Young-diagram inequalities for the SU(4) double sawtooth chain

For each n ∈ ℤ, the sites aₙ, bₙ and cₙ have four states (colours), P swaps two sites, and

H = Σₙ [2 [P(aₙ, bₙ) + P(aₙ, cₙ) + P(bₙ, aₙ₊₁) + P(cₙ, aₙ₊₁)] + 3 P(aₙ, aₙ₊₁)].

Bound the ground-state energy per cell, e, in exact rationals.

Bounds and percentage ranges are rounded outwards (lower ends down, upper ends up). The gap and percentages come from the printed bounds.

Averaged over n, let x = ⟨P(aₙ, bₙ) + P(aₙ, cₙ) + P(bₙ, aₙ₊₁) + P(cₙ, aₙ₊₁)⟩/4 and y = ⟨P(aₙ, aₙ₊₁)⟩, so that e = 8x + 3y. A block here is two groups of sites, with one coupling inside each and one between them. The sum P(A) of all swaps in a group equals Σ(column − row) over the boxes of its Young diagram, which has at most four rows and is written by row lengths. The swaps across are P(A; B) = P(A ∪ B) − P(A) − P(B), and α⊗β → γ gives the diagrams of A, B and A ∪ B. A block's lowest level, averaged over its images under the lattice's symmetries, is a linear inequality on the means, and a linear program combines these.

Single bonds give x ≥ −1 and y ≥ −1, so e ≥ −8 − 3 = −11. Such blocks of three or four gain nothing in x and y alone.

Blocks of five sites:
- P(b₁, c₁, b₂, c₂; a₂) is least for [211]⊗[1] → [2111], at −5 + 2 = −3, so x ≥ −3/4 (the last optimum had −1).
- P(a₁, b₁, c₁, a₃; a₂) is least for [211]⊗[1] → [2111], at −5 + 2 = −3, so x + y ≥ −3/2 (was −2).
Then e = 5x + 3(x + y) ≥ −15/4 − 9/2 = −33/4 = −8.25. An optimal point is x = −3/4, y = −3/4.

Blocks of six sites:
- P(a₁, b₁, c₁, b₂, c₂; a₂) is least for [221]⊗[1] → [2211], at −5 + 2 = −3, tied with [311]⊗[1] → [3111], so 4x + y ≥ −3 (was −15/4).
- P(a₁, b₁, c₁, b₂, a₃; a₂) is least for [221]⊗[1] → [2211], at −5 + 2 = −3, tied with [311]⊗[1] → [3111], so 3x + 2y ≥ −3 (was −15/4).
Then e = (7/5)(4x + y) + (4/5)(3x + 2y) ≥ −21/5 − 12/5 = −33/5 = −6.6. An optimal point is x = −3/5, y = −3/5.

All two-group blocks of up to six among seven consecutive sites (ordered a₁, b₁, c₁, a₂, …), with 9 unknowns, stay at −33/5.

From above, take products of antisymmetrized blocks. A swap is −1 inside one, and between blocks its mean is the chance of equal colours. Periods of 1, 2, 3 and 4 cells were searched.
- Single sites, repeated every two cells: give colour 1 to a₁, colour 2 to b₁, c₁, b₂, c₂ and colour 3 to a₂. Then x = 0 and y = 0, so e ≤ 0.
- Pairs, repeated every four cells: antisymmetrize a₁b₁ in colours {1, 2}, c₁a₂ in colours {3, 4}, a₃b₃ in colours {2, 3} and c₃a₄ in colours {1, 4}; give colour 1 to b₂, c₂ and colour 3 to b₄, c₄. Then x = (−4×1 + 12×0)/16 = −1/4 and y = (2×0 + 2×1/4)/4 = 1/8, so e ≤ −13/8 = −1.625.
- Up to four sites, repeated every four cells: antisymmetrize a₁b₁c₁a₂ in a singlet, b₂c₂a₃b₃ in a singlet and c₃a₄b₄c₄ in a singlet. Then x = (−10×1 + 6×1/4)/16 = −17/32 and y = (−1 + 3×1/4)/4 = −1/16, so e ≤ −71/16 = −4.4375.

Numerically, weighted clusters of 8 sites certify e ≥ −5.676 (11 s for the best cluster tried), and a matrix-product state of bond dimension 32 certifies e ≤ −5.375 (10 s). The gap between the rational bounds −33/5 and −71/16 is 2.16, about 27% of the best upper bound's depth below the infinite-temperature energy of 2.75. By the numerical bounds, the rational lower bound's own error is 42 to 57% of that gap.

The matrix-product state has x = −0.558 and y = −0.304 (uncertified). Its excess over −33/5 is the sum of each inequality's slack times its multiplier:

inequality | slack | multiplier | product
4x + y ≥ −3 | 0.464 | 7/5 | 0.650
3x + 2y ≥ −3 | 0.718 | 4/5 | 0.574

These products, from the rounded means, add up to 1.224.

With coupling J on the y bonds, e = 8x + Jy. The inequalities above give:

J | optimal x, y | e ≥
0 to 2 | −3/4, 0 | −6
2 to 16/3 | −3/5, −3/5 | −24/5 − (3/5)J
16/3 to 8 | −1/3, −1 | −8/3 − J